A polyomino of 13 squares in the magnetic field B = 1.2

· ■ ■ · ·
· ■ ■ ■ ■
■ ■ ■ ■ ·
■ ■ ■ · ·

These unit squares have the origin at the picture's lower left corner. Bound the lowest eigenvalue λ₁ of the continuum (−i∇ − A)², with curl A = B and hard walls.

Bounds, including that on |A|, are rounded outwards (lower ones down, upper ones up). Percentages come from the printed bounds.

The flux is 1.2×13/2π = 2.48 quanta. Take A = B(0.1x − 0.5y + 0.9, 0.5x − 0.1y − 1).

hull corner | A/B | squared
(0, 0) | (0.9, −1) | 1.81
(3, 0) | (1.2, 0.5) | 1.69
(5, 2) | (0.4, 1.3) | 1.85
(5, 3) | (−0.1, 1.2) | 1.45
(3, 4) | (−0.8, 0.1) | 0.65
(1, 4) | (−1, −0.9) | 1.81
(0, 2) | (−0.1, −1.2) | 1.45

So |A| ≤ 1.37B, and by the triangle inequality no √λₙ moves faster than 1.37 per unit of B. If the bound so carried for level n exceeds Ritz value n − 1, Lehmann–Goerisch restores tight lower bounds below n. Each step thus spends at least one level. At B = 0, where Lehmann–Goerisch starts the chain from Liu's bound on a higher level, 2.0265 ≤ λ₁ ≤ 2.0268. Each row carries one bound to the next field, checks it against the Ritz value below it, and encloses λ₁ there.

at the old B | new B | carried bound | Ritz | λ₁
λ₁₆ ≥ 20.72 | 0.07 | (√20.72 − 0.0959)² ≥ 19.85 | λ₁₅ ≤ 19.74 | 2.027 to 2.028
λ₁₅ ≥ 19.73 | 0.16 | (√19.73 − 0.1233)² ≥ 18.64 | λ₁₄ ≤ 18.41 | 2.030 to 2.031
λ₁₄ ≥ 18.28 | 0.22 | (√18.28 − 0.0822)² ≥ 17.58 | λ₁₃ ≤ 17.49 | 2.033 to 2.035
λ₁₃ ≥ 17.37 | 0.32 | (√17.37 − 0.137)² ≥ 16.24 | λ₁₂ ≤ 16.19 | 2.042 to 2.043
λ₁₂ ≥ 16.09 | 0.41 | (√16.09 − 0.1233)² ≥ 15.11 | λ₁₁ ≤ 15.04 | 2.052 to 2.053
λ₁₁ ≥ 14.96 | 0.52 | (√14.96 − 0.1507)² ≥ 13.81 | λ₁₀ ≤ 13.67 | 2.068 to 2.069
λ₁₀ ≥ 13.62 | 0.61 | (√13.62 − 0.1233)² ≥ 12.72 | λ₉ ≤ 12.65 | 2.083 to 2.085
λ₉ ≥ 12.58 | 0.68 | (√12.58 − 0.0959)² ≥ 11.90 | λ₈ ≤ 11.84 | 2.097 to 2.099
λ₈ ≥ 11.75 | 0.8 | (√11.75 − 0.1644)² ≥ 10.64 | λ₇ ≤ 10.56 | 2.125 to 2.126
λ₇ ≥ 10.46 | 0.87 | (√10.46 − 0.0959)² ≥ 9.848 | λ₆ ≤ 9.697 | 2.142 to 2.144
λ₆ ≥ 9.638 | 1.06 | (√9.638 − 0.2603)² ≥ 8.089 | λ₅ ≤ 8.000 | 2.198 to 2.199
λ₅ ≥ 7.964 | 1.2 | (√7.964 − 0.1918)² ≥ 6.918 | λ₄ ≤ 6.562 | 2.24635 to 2.24671

After 12 steps with 1766 quintic functions (5.4 s), 2.24635 ≤ λ₁ ≤ 2.24671, a width of 0.16% of the magnetic shift, which is about 2.24671 − 2.0265 = 0.22021. Also 3.707 ≤ λ₂ ≤ 3.709 and 5.273 ≤ λ₃ ≤ 5.275. The Landau bound λ₁ ≥ B reaches 53% of λ₁, and the diamagnetic bound, which is the field-free 2.0265, reaches 90%. Uncertified, the field-free state has the position covariance C ≈ [0.354, 0.107; 0.107, 0.434], so its shift B² det C/tr C ≈ 0.260 in the best linear gauge is 1.18 times the true one.